The Neumann gap of a polyomino of 20 squares

· · A B C ·
· D E F G H
I J K L · ·
M N O P · ·
Q R S T · ·

With ∂ψ/∂n = 0 on the boundary of these 20 unit squares, the continuum −∇² has λ₁ = 0. Bound λ₂. Where is its eigenfunction steepest?

Bounds are rounded outwards (lower ones down, upper ones up). Widths come from the printed bounds.

Let m be the mean of ψ on a square. Over adjacent pairs, Σ(m − m′)² ≤ ∫|∇ψ|², and the variance within the squares is at most ∫|∇ψ|²/π². Adding the variances between and within them gives 1/λ₂ ≤ 1/a + 1/π², where a is the gap of the squares' graph Laplacian.

Dropping BF, CG, DJ, FL, MN, NO, OP, QR, RS and ST leaves a tree. Join every pair of squares by its path. By Cauchy–Schwarz, 20/a is at most the largest total length of the paths through one link.

link | smaller side | sizes | each side's summed distances to it | total length
EK | ABCDEFGH | 8, 12 | 13, 24 | 8×12 + 12×13 + 8×24 = 444
JK | IJMNQR | 6, 14 | 9, 30 | 6×14 + 14×9 + 6×30 = 390
IJ | IMQ | 3, 17 | 3, 47 | 3×17 + 17×3 + 3×47 = 243
AE | ABC | 3, 17 | 3, 43 | 3×17 + 17×3 + 3×43 = 231
EF | FGH | 3, 17 | 3, 43 | 3×17 + 17×3 + 3×43 = 231
KL | LPT | 3, 17 | 3, 39 | 3×17 + 17×3 + 3×39 = 219
IM | MQ | 2, 18 | 1, 64 | 2×18 + 18×1 + 2×64 = 182
AB | BC | 2, 18 | 1, 60 | 2×18 + 18×1 + 2×60 = 174
FG | GH | 2, 18 | 1, 60 | 2×18 + 18×1 + 2×60 = 174
LP | PT | 2, 18 | 1, 56 | 2×18 + 18×1 + 2×56 = 166
JN | NR | 2, 18 | 1, 50 | 2×18 + 18×1 + 2×50 = 154
KO | OS | 2, 18 | 1, 42 | 2×18 + 18×1 + 2×42 = 138
MQ | Q | 1, 19 | 0, 82 | 19 + 82 = 101
BC | C | 1, 19 | 0, 78 | 19 + 78 = 97
GH | H | 1, 19 | 0, 78 | 19 + 78 = 97
PT | T | 1, 19 | 0, 74 | 19 + 74 = 93
NR | R | 1, 19 | 0, 68 | 19 + 68 = 87
OS | S | 1, 19 | 0, 60 | 19 + 60 = 79
DE | D | 1, 19 | 0, 48 | 19 + 48 = 67

So a ≥ 5/111 and λ₂ ≥ 0.0448. The full Laplacian has the diagonal (2, 3, 2, 2, 4, 4, 3, 1, 2, 4, 4, 3, 3, 4, 4, 3, 2, 3, 3, 2). With 0.215 taken off it, the pivots are 1.79, 2.22, 1.34, 1.79, 2.48, 2.46, 1.18, −0.061, 1.79, 3.02, 4.88, 5.14, 2.11, 2.72, 3.15, 2.33, 1.17, 1.05, 1.02, 0.014. Only H's is negative, so a > 0.215 and λ₂ ≥ 0.210. From above, try a bilinear ψ with these corner values:

  ·   ·   9  11  16  18   ·
  ·  −1   4   9  15  19  22
 −9  −5  −1   4  10  20  22
−10  −9  −6  −3  −2   ·   ·
−13 −12 −10  −8  −7   ·   ·
−14 −13 −11 −10  −9   ·   ·

Summed from A to T, ∫|∇ψ|² = (156 + 196 + 58 + 244 + 300 + 366 + 354 + 40 + 84 + 196 + 316 + 640 + 60 + 112 + 160 + 156 + 12 + 30 + 28 + 30)/6 = 1769/3, ∫ψ² = (2526 + 5950 + 10432 + 142 + 726 + 3432 + 9384 + 15520 + 2490 + 1090 + 238 + 496 + 4386 + 3136 + 1720 + 978 + 6090 + 4776 + 3436 + 2616)/36 = 19891/9 and ∫ψ = 0. Without its mean, ψ gives λ₂ ≤ 0.267. On triangles of diameter h, Crouzeix–Raviart elements with Liu's correction, and conforming linear ones, give these lower and upper bounds:

h | edges | lower | upper | width/upper | time
1 | 131 | 0.227 | 0.267 | 15% | 10 ms
1/2 | 502 | 0.238 | 0.254 | 6.3% | 20 ms
1/4 | 1964 | 0.2428 | 0.2484 | 2.3% | 50 ms
1/8 | 7768 | 0.2444 | 0.2466 | 0.89% | 0.3 s (also bounding λ₃ to λ₆)

As the last mesh also gives λ₃ ≥ 0.718, the level is simple. An accurate trial state spends these percentages of its kinetic energy in each square, uncertified:

 ·  ·  4  4  2  ·
 ·  6 11 13 10  2
 2  7  9 14  ·  ·
 1  3  4  5  ·  ·
<1  1  1  1  ·  ·

E, F and L take 38% of it, on 15% of the area.